Bounds on the spin states of a square of two-orbital ions with 12 electrons

The cluster has eight orbitals and 12 electrons, with model parameters in eV:
- ions A, B, C and D: orbitals a and b at ε = 0; U = 4, J = 0.8
Each atom has Σ εᵢnᵢ + U Σ nᵢ↑nᵢ↓, plus Kanamori's (U − 5J/2)nᵢnⱼ − 2J Sᵢ·Sⱼ + J(c†ᵢ↑c†ᵢ↓cⱼ↓cⱼ↑ + h.c.) for each pair of its orbitals. The hopping −t Σσ (c†ᵢσ cⱼσ + h.c.) has t = 0.8 for A(a)–B(a), B(a)–C(a), C(a)–D(a) and A(a)–D(a); t = 0.4 for A(b)–B(b), B(b)–C(b), C(b)–D(b) and A(b)–D(b).

E(S) is this finite model's lowest energy with total spin S, measured from 32 eV, the rounded minimum without hopping. Which spin is lowest, and how much of the Hilbert space does a proof need?

Bounds are rounded outwards (lower ones down, upper ones up, after a tiny safety margin that can shift even round values). Unless stated otherwise, differences and percentages come from the printed numbers.

Write n(s) for an atom with n electrons and spin s. The atomic multiplets used below are
- A, B, C and D: 1(1/2) at 0; 2(1) at 1.6; 2(0) at 3.2 and 4.8; 3(1/2) at 8; 4(0) at 16

Sort the states of spin S into classes by the multiplet on each atom, merging classes that differ by a symmetry of the bond pattern. If a state's parts have lengths xₖ, then ⟨H⟩ ≥ Σ fₖxₖ² − 2Σ τₖₗxₖxₗ, where fₖ is class k's atomic energy and τₖₗ, for l < k, is the norm of the hopping between two classes. So this comparison matrix's lowest eigenvalue bounds E(S) from below. H also conserves the parity of the electron count in each of {A(a), B(a), C(a), D(a)} and {A(b), B(b), C(b), D(b)}, so each parity sector can have its own matrix, and E(S) is at least the least of their bounds. Numerically a lowest state lies in (even, even) for S = 0, 1 and 2. There the matrix has 18 classes for S = 0, 13 classes for S = 1 and five classes for S = 2, of which the table lists the main ones.

class | A B C D | f | τ to earlier rows, S = 0 | τ to earlier rows, S = 1 | τ to earlier rows, S = 2 | x² at the bound, S = 0 | true weight
1 | 3(1/2) 3(1/2) 3(1/2) 3(1/2) | 0 | – | – | – | 0.384 | 0.380
2 | 4(0) 3(1/2) 2(1) 3(1/2) | 1.6 | – | – | – | 0.066 | 0.089
3 | 4(0) 3(1/2) 3(1/2) 2(1) | 1.6 | 1.90 to 1, 1.34 to 2 | 1.86 to 1, 1.70 to 2 | 2.09 to 1, 1.79 to 2 | 0.213 | 0.326
4 | 4(0) 2(1) 4(0) 2(1) | 3.2 | 1.79 to 3 | 1.79 to 3 | 1.79 to 3 | 0.015 | 0.030
5 | 4(0) 3(1/2) 2(0) 3(1/2) | 3.2 | 1.10 to 3 | 1.10 to 3 | no such state | 0.045 | 0.030
6 | 4(0) 3(1/2) 3(1/2) 2(0) | 3.2 | 2.16 to 1, 1.10 to 2, 1.83 to 5 | 1.76 to 1, 0.894 to 2, 1.83 to 5 | no such state | 0.138 | 0.074
7 | 4(0) 4(0) 2(1) 2(1) | 3.2 | 1.26 to 3 | 1.26 to 3 | 1.26 to 3 | 0.011 | 0.021
8 | 4(0) 2(1) 4(0) 2(0) | 4.8 | no such state | 1.26 to 3, 1.26 to 6 | no such state | – | –
9 | 4(0) 3(1/2) 2(0) 3(1/2) | 4.8 | 0.980 to 3, 0.632 to 6 | 0.980 to 3, 0.632 to 6 | no such state | 0.021 | 0.009
10 | 4(0) 3(1/2) 3(1/2) 2(0) | 4.8 | 2.09 to 1, 0.775 to 2, 0.632 to 5, 1.70 to 9 | 1.70 to 1, 0.705 to 2, 0.632 to 5, 1.70 to 9 | no such state | 0.069 | 0.020
11 | 4(0) 4(0) 2(1) 2(0) | 4.8 | no such state | 0.894 to 3, 0.894 to 6 | no such state | – | –
12 | 4(0) 2(0) 4(0) 2(0) | 8 | 1.26 to 6, 1.26 to 10 | no such state | no such state | 0.005 | <10⁻⁵
13 | 4(0) 3(1/2) 4(0) 1(1/2) | 8 | 1.39 to 3, 0.894 to 6, 0.800 to 10 | 1.39 to 3, 0.894 to 6, 0.800 to 10 | no such state | 0.012 | 0.009
14 | 4(0) 4(0) 3(1/2) 1(1/2) | 8 | 1.10 to 2, 0.894 to 5, 1.55 to 7, 0.800 to 9, 1.13 to 13 | 0.997 to 2, 0.894 to 5, 1.26 to 7, 0.800 to 9, 1.26 to 11, 1.13 to 13 | no such state | 0.008 | 0.007
the rest | … | … | … | … | … | 0.013 | 0.005

With their entries unrounded, the whole matrices' lowest eigenvalues are at least −3.596, −3.399 and −2.166. Next, keep all states below a cut in f. Alone they give an upper bound. Keeping their coupling to the rest, whose own block is replaced by floors from its comparison matrix, gives a lower bound. For S = 0 the cuts keep 32, 80, 230 and 332 of 336 states. The last row is a verified diagonalization, and the others took 0.9 s in all.

method | E(0) | E(1) | E(2)
classes by charge alone | ≥ −3.492 | ≥ −3.092 | ≥ −2.166
classes by multiplet | ≥ −3.657 | ≥ −3.576 | ≥ −2.166
classes by multiplet and parity | ≥ −3.596 | ≥ −3.399 | ≥ −2.166
cut at 1 eV | [−3.596, 0.001] | [−3.399, 0.001] | [−2.166, 0.001]
cut at 3 eV | [−3.068, −1.437] | [−2.334, −1.332] | [−1.535, −1.440]
cut at 6 eV | [−2.497, −2.278] | [−2.048, −1.944] | [−1.535, −1.534]
cut at 10 eV | [−2.461, −2.459] | [−2.040, −2.039] | [−1.535, −1.534]
all states | [−2.4607, −2.4606] | [−2.0395, −2.0394] | [−1.5349, −1.5348]

For S = 0 the multiplet bound in the sector shown misses the last row's upper end by 1.1354 eV, or 46% of |E(0)|, which measures the gain from hopping. Making the true state's couplings between classes all negative accounts for <0.1% of the unrounded slack; that part is interference around loops of classes. Finer classes needn't help: for S = 0 and 1, splitting the charge classes by multiplet lowers the bound. The ground state is a singlet, and the triplet is 421.1 to 421.3 meV higher. Given its upper bound, the rows down to the cut at 3 eV already exclude the other spins shown.

With every hopping scaled, the bound by multiplet and parity and a numerical eigenvector give these brackets.

factor | E(0) | E(1) | E(2) | width/|E(0)|
0.25 | [−0.294, −0.178] | [−0.248, −0.152] | [−0.175, −0.157] | 65%
0.5 | [−1.127, −0.719] | [−1.025, −0.594] | [−0.678, −0.534] | 57%
1.5 | [−6.434, −4.523] | [−6.089, −3.780] | [−3.833, −2.643] | 42%
2 | [−9.407, −6.708] | [−8.878, −5.627] | [−5.546, −3.791] | 40%